Lowest level of a polyomino of 18 squares with hard, free and attractive walls

· A B C ·
D E F G H
· I J K L
M N O P ·
Q · · R ·

In the union of these 18 unit squares, a particle has the energy ∫|∇ψ|² + ∮αψ², so that ∂ψ/∂n + αψ = 0 on the boundary. Here α = −1 along the right of HL; α = 0 (free, or Neumann) along the top of H; and α = ∞ (hard, ψ = 0) on every other wall. Bound the lowest eigenvalue λ, in the continuum, and decide its sign. Also bound s = ∫ψ² over the wall with α = −1, for the normalized ground state.

Bounds are rounded outwards (lower ones down, upper ones up). Gaps and the bounds on s come from the printed numbers.

Along a straight run of squares, the energy per unit probability is at least the lowest level of an interval with the same length and end coefficients.

direction | runs | length | α at the ends | level ≥
along x | ABC | 3 | ∞, ∞ | 1.096
along x | DEFGH | 5 | −1, ∞ | −1.000
along x | IJKL | 4 | −1, ∞ | −0.999
along x | MNOP | 4 | ∞, ∞ | 0.616
along x | Q, R | 1 | ∞, ∞ | 9.869
along y | AEIN, BFJO | 4 | ∞, ∞ | 0.616
along y | CGKPR | 5 | ∞, ∞ | 0.394
along y | D | 1 | ∞, ∞ | 9.869
along y | HL | 2 | 0, ∞ | 0.616
along y | MQ | 2 | ∞, ∞ | 2.467

No square's two runs are cheaper than G's, so slicing gives λ ≥ −0.606.

From above, try a piecewise bilinear ψ with these corner values:

 ·  0  0  0  0  ·
 0  0  0  1  0 20
 0  0  0  1  5 14
 0  0  0  1  0  0
 0  0  0  0  0  ·
 0  0  ·  0  0  ·

Summed over A to R, ∫|∇ψ|² = (0 + 4 + 4 + 0 + 0 + 6 + 76 + 1384 + 0 + 6 + 76 + 744 + 0 + 0 + 4 + 4 + 0 + 0)/6 = 1154/3 and ∫ψ² = (0 + 4 + 4 + 0 + 0 + 12 + 142 + 4084 + 0 + 12 + 142 + 1164 + 0 + 0 + 4 + 4 + 0 + 0)/36 = 1393/9. The integral of ψ² is 1072/3 where α = −1. So λ ≤ 246/1393 ≤ 0.1766.

Hersch's method gives each shared edge its own number p, and adds p∫ψ² over that edge to the energy on one side and −p∫ψ² on the other, which changes nothing in total. Each square then separates into intervals with these Robin coefficients at their ends (α at walls), and λ is at least the lowest square's level. The table gives each interval's two coefficients and its ground state, with rounded constants and coordinates measured within the square, and adds up the exact levels, each rounded down.

square | x ends: ground state | y ends: ground state | level ≥
A | (∞, −1.1): sinh(0.553x) | (−0.9, ∞): sin(0.542(1−y)) | −0.307 + 0.294 = −0.013
B | (1.1, −1.3): cosh(1.32x + 1.2) | (−0.4, ∞): sin(1.26(1−y)) | −1.735 + 1.598 = −0.137
C | (1.3, ∞): sin(2.12(1−x)) | (−2.2, ∞): sinh(2.14(1−y)) | 4.497 − 4.580 = −0.083
D | (∞, −3.2): sinh(3.19x) | (∞, ∞): sin(πy) | −10.171 + 9.869 = −0.302
E | (3.2, −1.2): sinh(1.07x + 0.35) | (0.2, 0.9): cos(0.959y − 0.21) | −1.136 + 0.919 = −0.217
F | (1.2, −0.9): sinh(0.844x + 0.87) | (0.1, 0.4): cos(0.679y − 0.15) | −0.712 + 0.460 = −0.252
G | (0.9, −1.4): cosh(1.44x + 0.74) | (0.6, 2.2): sin(1.41(1−y) + 0.57) | −2.065 + 1.975 = −0.090
H | (1.4, −1): sinh(0.942x + 0.82) | (0.7, 0): cos(0.751(1−y)) | −0.889 + 0.563 = −0.326
I | (∞, −1.1): sinh(0.553x) | (0.6, −0.2): cos(0.497y − 0.88) | −0.307 + 0.246 = −0.061
J | (1.1, −0.9): sinh(0.862x + 1.1) | (0.8, −0.1): cos(0.707y − 0.85) | −0.743 + 0.499 = −0.244
K | (0.9, −0.7): sinh(0.635x + 0.88) | (2, −0.6): sin(0.369y + 0.18) | −0.404 + 0.135 = −0.269
L | (0.7, −1): cosh(1.05x + 0.80) | (∞, −0.7): sin(0.921y) | −1.103 + 0.847 = −0.256
M | (∞, −2.5): sinh(2.46x) | (3.2, ∞): sin(2.48(1−y)) | −6.072 + 6.159 = 0.087
N | (2.5, −1.2): sinh(1.10x + 0.47) | (∞, −0.6): sin(1.05y) | −1.213 + 1.108 = −0.105
O | (1.2, −0.9): sinh(0.844x + 0.87) | (∞, −0.8): sin(0.759y) | −0.712 + 0.576 = −0.136
P | (0.9, ∞): sin(1.99(1−x)) | (3.2, −2): sinh(1.98y + 0.72) | 3.978 − 3.930 = 0.048
Q | (∞, ∞): sin(πx) | (∞, −3.2): sinh(3.19y) | 9.869 − 10.171 = −0.302
R | (∞, ∞): sin(πx) | (∞, −3.2): sinh(3.19y) | 9.869 − 10.171 = −0.302

Hence λ ≥ −0.326, set by H. Subdividing tightens this. Each row below uses the optimal p on its grid for the lower bound, and Rayleigh–Ritz with piecewise biquadratic functions for the upper one. The best trial state's kinetic energy is 2.09. Graded parts grow as 1:3:5:… from both ends.

parts per side | numbers p | functions | lower | upper | gap/kinetic energy | time
1 | 24 | 54 | −0.294 | −0.070 | 11% | 6 ms
2 equal | 120 | 252 | −0.260 | −0.111 | 7.1% | 10 ms
4 graded | 528 | 1080 | −0.217 | −0.146 | 3.4% | 40 ms
8 graded | 2208 | 4464 | −0.191 | −0.160 | 1.5% | 0.3 s
16 graded | 9024 | 18144 | −0.179 | −0.165 | 0.67% | 0.8 s

The attraction pulls λ below zero, which row 1 above is the first to prove.

If α = −1 is changed to β, the old ground state shows that the new level is at most −0.165 + (β + 1)s.

β | lower | upper | hence
−1.5 | −1.529 | −1.517 | s ≤ 2.73
−1.1 | −0.416 | −0.398 | s ≤ 2.51
−0.9 | 0.0320 | 0.0521 | s ≥ 1.97
−0.5 | 0.699 | 0.724 | s ≥ 1.72

The best biquadratic trial state has s = 2.25.